Tangent bounds for a 3D quantum dot with 19 electrons (12 up, 7 down) at coupling 1

In the 3D continuum and in oscillator units, 19 electrons (12 up, 7 down) have H = Σ (pᵢ² + rᵢ²)/2 + Σ 1/rᵢⱼ, with 171 pairs. Bound the lowest energy E.

Final and intermediate bounds are rounded outwards (lower ones down, upper ones up), with their coefficients rounded in the safe direction. Gaps come from the printed bounds.

1. No repulsion. The shells hold 1, 3, 6, 2 up and 1, 3, 3 down, with 30 quanta in all, so E ≥ 30 + 57/2 = 58.5.

2. One tangent. 1/r is convex in r², so 1/r ≥ 3/(2d) − r²/(2d³) for any d > 0, which leaves a solvable oscillator. The sum of rᵢⱼ² is the particle number times the sum of squared distances from the centre of mass, so only the relative modes soften, to a frequency Ω. Here Ω² = 1 − 19/d³ and the constant is 256.5/d. Filling shells, the relative modes give at least 57Ω. At and near the optimized d:
d = 2.8: Ω = √(1 − 19/2.8³) ≥ 0.3667 and E ≥ 3/2 + 57·0.3667 + 256.5/2.8 ≥ 114.00
d = 3.16: Ω = √(1 − 19/3.16³) ≥ 0.6307 and E ≥ 3/2 + 57·0.6307 + 256.5/3.16 ≥ 118.62
d = 4: Ω = √(1 − 19/4³) ≥ 0.8385 and E ≥ 3/2 + 57·0.8385 + 256.5/4 ≥ 113.41

3. A tangent for each kind of pair. Take d = 3.1 for the 84 ↑↓ pairs, 3.3 for the 66 ↑↑ pairs and 3.1 for the 21 ↓↓ pairs.
The ↑ and ↓ clouds oscillate against each other at √(1 − 19/3.1³) ≥ 0.6018.
Within ↑ there are at least 75/2 quanta with zero-point motion, at √(1 − 12/3.3³ − 7/3.1³) ≥ 0.6565.
Within ↓ there are at least 18 quanta with zero-point motion, at √(1 − 7/3.1³ − 12/3.1³) ≥ 0.6018.
E ≥ 3/2 + (3/2)·0.6018 + (75/2)·0.6565 + 18·0.6018 + 126/3.1 + 99/3.3 + 31.5/3.1 ≥ 118.66.

4. Onsager's smearing. Smear each electron over a ball of radius 0.37R, which can only lower the repulsion, and add an opposite ball of charge 19 and radius R at their centre of mass. The field's energy is positive, a ball's own is 0.6Q²/radius, and the big one's potential at a distance s is at least 19(3R² − s²)/(2R³). So Σ 1/rᵢⱼ ≥ C/R − Σ rᵢⱼ²/(2R³), with C = 1.5·19² − 0.3·19²·0.37² − 0.6·19² − 0.6·19/0.37 ≥ 279.2, where step 2 had 256.5.
R = 3.1: Ω = √(1 − 19/3.1³) ≥ 0.6018 and E ≥ 3/2 + 57·0.6018 + 279.2/3.1 ≥ 125.86

5. A determinant. Fill the unit oscillator's orbitals, labelled by Cartesian quanta: (0,0,0) (1,0,0) (0,1,0) (0,0,1) (2,0,0) (1,1,0) (1,0,1) (0,2,0) (0,1,1) (0,0,2) (2,1,0) (1,1,1) for spin up; (0,0,0) (1,0,0) (0,1,0) (0,0,1) (1,1,0) (1,0,1) (0,1,1) for spin down. The pair distribution follows from the form factors ⟨a|e^(ik·r)|b⟩, quoted without e^(−x/2), where x = k²/2. Each mode contributes the Laguerre polynomial Lₙ(y) on the diagonal, and the squared modulus (m!/n!)y^(n−m)[Lₘ^(n−m)(y)]² between m < n quanta, with y half the square of that component of k.
Averaged over directions, the square of the diagonal form factors' sum is 361 − 380x + 430x²/3 − 499x³/21 + 13x⁴/7 − 229x⁵/3465 + 67x⁶/60060.
Exchange removes the sum of all squared moduli, 12 + 5.8x² − 20x³/21 + 19x⁴/70 − x⁵/693 + 67x⁶/60060 (spin up) and 7 + 2.2x² − 2x³/35 + x⁴/21 (spin down).
Halving the rest, Σ⟨e^(ik·rᵢⱼ)⟩ = (171 − 190x + 203x²/3 − 2389x³/210 + 323x⁴/420 − 16x⁵/495)e^(−x). By Fourier transformation, xʲe^(−x) adds to ⟨rˢ⟩ the Gaussian's value times (−s/2)(1 − s/2)…(j − 1 − s/2).
In Σ⟨1/rᵢⱼ⟩ the powers of x count as 1, 1/2, 3/4, 15/8, … times √(2/π), which gives (171 − 95 + 203/4 − 2389/112 + 323/64 − 21/22)·√(2/π) ≤ 87.378.
No particle can lose a quantum, so the centre of mass is in its ground state, and the relative motion has the oscillator energy 30 + 27 = 57, half of it kinetic.

6. The upper bound. Stretching only the relative coordinates by t gives ⟨H⟩ ≤ 3/2 + 57/(2t²) + 57t²/2 + 87.378/t. At t = 1.32, E ≤ 133.72.

Result: 125.86 ≤ E ≤ 133.72. Relative to the trial energy's rise above step 1, 75.22, the gaps are 20.1% (one tangent), 20.0% (tangents by spin) and 10.4% (Onsager). The trial state's pairs have an rms distance of 1.32·√(19·57/171) ≈ 3.32 and a mean 1/r of 0.387, where step 2's tangent at d = 3.16 credits them with 0.300.

The smearing and the same determinant at other couplings, with gaps relative to the upper bound's rise above 117/2:
Coupling 0.2: 73.443 ≤ 3/2 + 57·√(1 − 3.8/2.57³) + 55.84/2.57 ≤ E ≤ 3/2 + (57/2)(1.07² + 1/1.07²) + 17.4756/1.07 ≤ 75.355, a gap of 11.3%
Coupling 0.6: 100.88 ≤ 3/2 + 57·√(1 − 11.4/2.85³) + 167.52/2.85 ≤ E ≤ 3/2 + (57/2)(1.2² + 1/1.2²) + 52.4268/1.2 ≤ 106.03, a gap of 10.8%
Coupling 1.5: 154.56 ≤ 3/2 + 57·√(1 − 28.5/3.4³) + 418.8/3.4 ≤ E ≤ 3/2 + (57/2)(1.44² + 1/1.44²) + 131.067/1.44 ≤ 165.37, a gap of 10.1%
Coupling 2.5: 206.15 ≤ 3/2 + 57·√(1 − 47.5/3.83³) + 698/3.83 ≤ E ≤ 3/2 + (57/2)(1.64² + 1/1.64²) + 218.445/1.64 ≤ 221.95, a gap of 9.7%
Coupling 5: 315.13 ≤ 3/2 + 57·√(1 − 95/4.7³) + 1396/4.7 ≤ E ≤ 3/2 + (57/2)(2² + 1/2²) + 436.89/2 ≤ 341.07, a gap of 9.2%